Is Seidl's plan optimal for three electrons with a softened Coulomb repulsion?

On a continuous line, the unit cells from x = 0 to 13 have constant densities ρ = A 0.1, B 0.1, C 0.1, D 0.3, E 0.4, F 0.4, G 0.3, H 0.2, J 0.1, K 0.1, L 0.2, M 0.3, P 0.4. Pairs at distance d repel with w = 1/√(d² + 30.25). V is the least mean repulsion of any plan, a joint distribution of the 3 positions with density ρ.

Bounds on V are rounded outwards (lower ones down, upper ones up), and percentages come from the printed numbers. Numbers after “at least” are rounded down, and those after “within” up, as is the constant κ.

With ∫xρ = 21.3 and ∫x²ρ = 189.40, the mean d² of a pair is at most (189.40 − 453.69/3) ≈ 38.2, which would need a fixed centre of mass. As w is falling and convex in d², V ≥ 0.362.

The running totals of ρ are 0.1, 0.2, 0.3, 0.6, 1, 1.4, 1.7, 1.9, 2, 2.1, 2.3, 2.6, 3. Seidl's plan puts particles where they reach t, t + 1 and t + 2, for t uniform in (0, 1), moving linearly through
t | positions | repulsion, at the unrounded positions
0 | 0, 5, 9 | 0.376
0.1 | 1, 5.25, 10 | 0.376
0.2 | 2, 5.5, 10.5 | 0.387
0.3 | 3, 5.75, 11 | 0.397
0.4 | 3.33, 6, 11.33 | 0.397
0.6 | 4, 6.67, 12 | 0.397
0.7 | 4.25, 7, 12.25 | 0.397
0.9 | 4.75, 8, 12.75 | 0.397
1 | 5, 9, 13 | 0.397
Integrating over t gives V ≤ 0.39296666. The plan would be optimal if w were convex in d, but w is concave below d ≈ 3.89. The tangent at d = 7 stays under w down to 0, and using it on that stretch makes w convex and gives V ≥ 0.38355808. The two differ because neighbours come within 2.67.

A plan on cell centres becomes a continuous one, with the same distances, when all particles slide together across their cells. This one gives V ≤ 0.39145:
probability | cells | d | repulsion, rounded
0.1 | AGL | 6, 10, 4 | 0.12286 + 0.08762 + 0.14704 = 0.35752
0.1 | BGL | 5, 9, 4 | 0.13453 + 0.09481 + 0.14704 = 0.37638
0.1 | CJK | 6, 7, 1 | 0.12286 + 0.11233 + 0.17889 = 0.41408
0.1 | DGP | 3, 9, 6 | 0.15962 + 0.09481 + 0.12286 = 0.37729
0.2 | DHP | 4, 9, 5 | 0.14704 + 0.09481 + 0.13453 = 0.37638
0.3 | EFM | 1, 7, 6 | 0.17889 + 0.11233 + 0.12286 = 0.41408
0.1 | EFP | 1, 8, 7 | 0.17889 + 0.10301 + 0.11233 = 0.39423

For a lower bound, take any plan and round each coordinate up or down at random, independently and without bias, to a mesh of spacing h. That adds a variance of h²/6 on average, so if w″ ≤ κ the repulsion rises by at most κh²/6 for each pair, or κh²/2 in all. Here w″ peaks at d² = 45.375, and κ = 0.00122 suffices. Whatever the plan, each cell's weight goes equally to its ends, giving node occupations m. So for any potential u on the nodes, the rounded plan costs at least the mesh bound, Σmu + min(repulsion − Σu), minimized over all their configurations. For h = 1, with an optimal u rounded:
x = 0, 1, 2, 3, 4, 5, 6, 7, 8, 9, 10, 11, 12, 13: m = 0.05, 0.1, 0.1, 0.2, 0.35, 0.4, 0.35, 0.25, 0.15, 0.1, 0.15, 0.25, 0.35, 0.2; u = 0, 0.01886, 0.03856, 0.05926, 0.07961, 0.09272, 0.09609, 0.09609, 0.09519, 0.09338, 0.08027, 0.06057, 0.03987, 0.02042
Rounded down, Σmu is 0.209037 and the minimum is 0.181160, with particles at 2, 9 and 9.

Finer meshes, with upper bounds from sliding plans across cells of side h (the best of which stands for V in gap/V), give
h | nodes | mesh bound | κh²/2, rounded up | V ≥ | V ≤ | gap/V | time
1 | 14 | 0.39019 | 0.00061 | 0.38958 | 0.39145 | 0.48% | 0.02 s
1/2 | 27 | 0.39074 | 0.00016 | 0.39058 | 0.39109 | 0.13% | 0.02 s
1/4 | 53 | 0.390887 | 0.000039 | 0.390848 | 0.390971 | 0.031% | 0.04 s
1/8 | 105 | 0.3909187 | 0.0000096 | 0.3909091 | 0.3909389 | 0.0076% | 0.1 s
1/16 | 209 | 0.3909257 | 0.0000024 | 0.3909233 | 0.3909312 | 0.0020% | 0.9 s
1/32 | 417 | 0.39092775 | 0.00000060 | 0.39092715 | 0.39092907 | 0.00049% | 6 s

In the finest mesh plan, particles come as close as 0.031, and the centre of mass has variance 0.58, against 1.3 in Seidl's. A particle's mean distance to its nearest neighbour, by its cell, is (uncertified)
cell | A | B | C | D | E | F | G | H | J | K | L | M | P
Seidl's plan | 4.62 | 3.88 | 3.12 | 2.68 | 3.08 | 3.50 | 2.68 | 3.00 | 3.62 | 4.37 | 5.00 | 5.32 | 4.92
mesh plan | 5.54 | 4.86 | 5.52 | 3.85 | 1.13 | 1.21 | 3.87 | 3.91 | 1.78 | 1.69 | 4.19 | 5.85 | 5.59

The best of these bounds are 0.39092715 ≤ V ≤ 0.39092907, so Seidl's plan is too high by at least 0.52%. Changing the range in w = 1/√(d² + s), and taking the better of the mesh h = 1/16 and the bounds from Seidl's plan:
s | V ≥ | V ≤ | Seidl's plan | which is
2.25 | 0.6014 | 0.6015 | 0.6015 | optimal, as the tangent at d = 1.91 leaves w unchanged at all its distances
12.25 | 0.487514 | 0.487535 | 0.488073 | too high by at least 0.11%
81 | 0.28135 | 0.28137 | 0.28381 | too high by at least 0.86%
272.25 | 0.17093 | 0.17095 | 0.17173 | too high by at least 0.45%